Band bottom of a hexagonal array of antidots with space group P3̄m1

A particle in the infinite continuum has H = −∇²/(4π²) + V. The cell is spanned by two unit vectors 120° apart and a perpendicular one of length 1.6. With centres in fractional coordinates, V = 4 in balls of radius 0.27 centred at (1/3, 2/3, 1/3) and (2/3, 1/3, 2/3); and V = 0 elsewhere. Bound its least energy E₀.

Bounds are rounded outwards (lower ones down, upper ones up), and each term in a sum's upper bound is rounded up. Percentage widths come from the printed numbers.

The balls fill f = 2×(4π/3)×0.27³/(1.6×√3/2) ≈ 0.1190034 of the cell. So ⟨V⟩ ≈ 0.47601, its variance is σ² ≈ 1.67747, and 0 ≤ E₀ ≤ 0.477. Wave vectors are listed in the reciprocal basis, so exp(2πi G·r) is periodic for integers G = (h, j, l), and |G|² = (4/3)[h² + hj + j² + (75/256)l²]. The ground state is periodic, and every wave but the constant has kinetic energy t = |G|² ≥ 0.390625. Temple's bound fails, since 0.390625 doesn't exceed ⟨V⟩. Capping all those t at 0.390625 lowers H to 0.390625 + V minus 0.390625 times the projector on the constant. So E is a lower bound if 0.390625 + V − E is positive, with harmonic mean at least 0.390625. At E = 0.042 that mean is 1/(0.1190034/4.348625 + 0.8809966/0.348625) ≈ 0.3915.

The Fourier coefficients are V(G) = V f F S, where F = 3(sin x − x cos x)/x³ at x = 2π|G| × radius, and S is the mean of exp(−2πi G·r) over the centres. Let w sum |V(G)|² over a set of equivalent G, so that by Parseval the w total σ². Off the constant, H ≥ t, so by the Schur complement any E below 0.390625 with Σ w/(t − E) ≤ ⟨V⟩ − E is a lower bound. Try E = −0.278, with F and w calculated from unrounded values:

G | count | t | x | F | S | w | w/(t + 0.278) ≤
(0, 0, 1) | 2 | 25/64 | 1.06 | 0.892 | −0.5 | 0.09014 | 0.1349
(1, 0, 0) | 6 | 4/3 | 1.96 | 0.665 | −0.5 | 0.1504 | 0.0934
(0, 0, 2) | 2 | 1.5625 | 2.12 | 0.617 | −0.5 | 0.0431 | 0.0235
(1, 0, 1) | 6 | 331/192 | 2.23 | 0.584 | −0.5 | 0.1160 | 0.0580
(0, 1, 1) | 6 | 331/192 | 2.23 | 0.584 | 1 | 0.4639 | 0.2318
(1, 0, 2) | 6 | 139/48 | 2.89 | 0.380 | 1 | 0.1961 | 0.0618
(0, 1, 2) | 6 | 139/48 | 2.89 | 0.380 | −0.5 | 0.0490 | 0.0155
(0, 0, 3) | 2 | 225/64 | 3.18 | 0.293 | 1 | 0.0388 | 0.0103

The remaining 0.53003, or 32% of σ², has t ≥ 4 and adds at most 0.1239. The total, 0.7531, is under ⟨V⟩ − E ≥ 0.7540, so E₀ ≥ −0.278, which is worse than 0.042, and even than min V.

Now keep all waves below t = Λ, and write [g] for a function's matrix in them. Schur's bound subtracts ([V²] − [V]²)/(Λ − E) from [V]. Capping the kinetic energy at Λ replaces [V] by [1/(Λ + V − E)]⁻¹ − Λ + E, since a positive g is at least [1/g]⁻¹. Either way, E is a lower bound if t plus that matrix has no eigenvalue below E.

waves | Λ | Ritz (upper) | Schur | capped | width/(⟨V⟩ − E₀) | time
1 | 0.391 | 0.48 | −0.87 | 0.04 | 139% | 4 ms
23 | 2.90 | 0.172 | 0.104 | 0.140 | 10% | 6 ms
43 | 4.39 | 0.166 | 0.132 | 0.146 | 6.3% | 9 ms
135 | 8.85 | 0.1640 | 0.1509 | 0.1542 | 3.1% | 30 ms
391 | 52/3 | 0.1609 | 0.1571 | 0.1576 | 1.0% | 0.3 s
989 | 31.1 | 0.1604 | 0.1587 | 0.1588 | 0.51% | 3.4 s

So 0.1588 ≤ E₀ ≤ 0.1604. The table's percentages take ⟨V⟩ − E₀ as 0.31561. From 135 waves on, the width falls about as Λ^−1.4. The Ritz state has kinetic energy 0.11, and 1.3% of its weight in the balls, which fill 12%.

Second-order perturbation theory has Σw/t ≈ 0.2308 + 0.1128 + 0.0276 + 0.0673 + 0.2691 + 0.0677 + 0.0169 + 0.0110, plus at most 0.1326. Its energy, in [−0.460, −0.327], is provably too low.

At other strengths:

V scaled by | ⟨V⟩ | capped, one wave | E₀ from 391 waves
−1 | −0.476 | −3.661 | [−2.103, −2.072]
0.25 | 0.119 | 0.034 | [0.0802, 0.0809]
1 | 0.476 | 0.042 | [0.1576, 0.1609]
4 | 1.904 | 0.045 | [0.210, 0.225]